Zero-point isotope shift between ⁶Li¹⁰⁷Ag and ⁷Li¹⁰⁷Ag

The ¹Σ⁺ state of ⁶Li¹⁰⁷Ag, not rotating, is modelled in cm⁻¹ on the whole line by

H = −2.3978 d²/dx² + V, V = 16300y² − 1200y³ + 1600y⁴ − 300y⁵, y = 1 − e⁻ˣ < 1.

Here x = 0.9(r − 2.399) for a bond length r in Å, and the reduced mass 5.6947 u gives the kinetic coefficient K = 2.3978. V was fitted to CCSD(T)/def2-TZVPP energies from 1.98 to 3.07 Å (rms error 2 cm⁻¹ about its unrounded minimum) and made to keep a single well outside that range; the rounded numbers define H.

For ⁷Li¹⁰⁷Ag (reduced mass 6.5839 u) V is the same and K = 2.074. With E(K) the lowest eigenvalue, bound Δ = E(2.3978) − E(2.074), and the rms spread of r in ⁶Li¹⁰⁷Ag. All claims are about this model, not about experiment.

Bounds, including derived ones and any figure marked "at least", are rounded outwards (lower ones down, upper ones up). Percentages of Δ come from the printed bounds, and ⟨V⟩ is the printed upper bound less the kinetic energy.

Sturm's theorem gives V ≥ 16065(y − 0.00012)² − 0.02, a Morse curve, so at each K used below

E(K) ≥ 0.99988√(16065K) − K/4 − 0.02.

This is 195.62 for ⁶Li¹⁰⁷Ag and 181.97 for ⁷Li¹⁰⁷Ag. The state exp(−px − be⁻ˣ) has kinetic energy Kp/2. For ⁶Li¹⁰⁷Ag, p = 82.04 and b = 82.6 give 98.35776 and ⟨V⟩ ≈ 98.86411, so E ≤ 197.22187, with energy variance 2.338. For ⁷Li¹⁰⁷Ag, p = 88.24 and b = 88.8 give 91.50488 and ⟨V⟩ ≈ 91.94876, so E ≤ 183.45364, with energy variance 1.860. From V ≥ 16000y², the next levels are at least 582.2 and 541.8. Temple's inequality subtracts 2.338/384.98 and 1.860/358.35, leaving the lower bounds 197.21579 and 183.44844.

Subtracting gives 12.1 ≤ Δ ≤ 15.3 with the Morse bound. But H is linear in K, so E(K) is concave, and the slope Δ/0.3238 lies between those of chords reaching a distance h further out on either side, to fictitious masses. Errors in E are then multiplied by 0.3238/h, while curvature costs more as h grows. With h = 0.3, the Morse formula gives E(2.6978) ≥ 207.46 and E(1.774) ≥ 168.33, so

(207.46 − 197.22187)/0.3 ≤ Δ/0.3238 ≤ (183.45364 − 168.33)/0.3, or 11.0 ≤ Δ ≤ 16.4.

The table repeats this with three grades of bound on E, each also calculated at the fictitious masses. The last multiplies the trial state by a sextic in y (5 ms per mass), which gives [197.2200260, 197.2200261] and [183.4520470, 183.4520471] for the two real ones.

Δ from | Morse | Temple | Temple, 7 functions
subtraction | [12.1, 15.3] | [13.762, 13.774] | [13.7679789, 13.7679791]
h = 1 | [11.4, 17.0] | [12.1, 16.7] | [12.1, 16.7]
h = 0.3 | [11.0, 16.4] | [12.8, 14.9] | [12.8, 14.9]
h = 0.08 | [6, 21] | [13.1, 14.5] | [13.1, 14.5]
h = 0.02 | [−13, 39] | [13.1, 14.5] | [13.2, 14.4]
h = 0.004 | [−117, 135] | [12.7, 14.8] | [13.2, 14.3]

With the Morse bound, subtraction (23% of Δ) beats the best chords (39%, at h = 0.3). With Temple's, subtraction (0.087% of Δ) beats the best chords (10%, at h = 0.08). With 7 functions, subtraction (1.5×10⁻⁶% of Δ) beats the best chords (8.0%, at h = 0.004). The table's best ends give 13.7679789 ≤ Δ ≤ 13.7679791 cm⁻¹. The harmonic rule √16300·(√2.3978 − √2.074) = 13.8325 is too high by at least 0.064; less the Morse term 0.3238/4 it is 13.7516, too low by at least 0.016.

The slope dE/dK is ⟨−d²/dx²⟩. Chords to K = 2.3978 ± 0.002, with 11 functions, put it between 41.0169 and 41.0341, so Heisenberg's inequality gives Var x ≥ 1/(4·41.0341). In the other direction, the sum rule Σₙ(Eₙ − E₀)|x₀ₙ|² = 2.3978 gives Var x ≤ 2.3978/(E₁ − E₀). From V ≥ 16100(y − 0.0006)² − 1, E₂ ≥ 965, and Lehmann's method with 10 functions proves E₁ − E₀ ≥ 390.72. Dividing by the scale 0.9 Å⁻¹, the rms spread of r in ⁶Li¹⁰⁷Ag lies in [8.672, 8.705] pm. A grid solution has 8.689 pm, with 0.70% of the sum rule beyond n = 1 (both uncertified). The harmonic value 8.6526 pm is too low by at least 0.019 pm.

Gaps and ratios use the printed bounds unless stated. Intermediate decimals and uncertified values are each rounded from full precision, but the Morse term is subtracted from the harmonic rule as printed.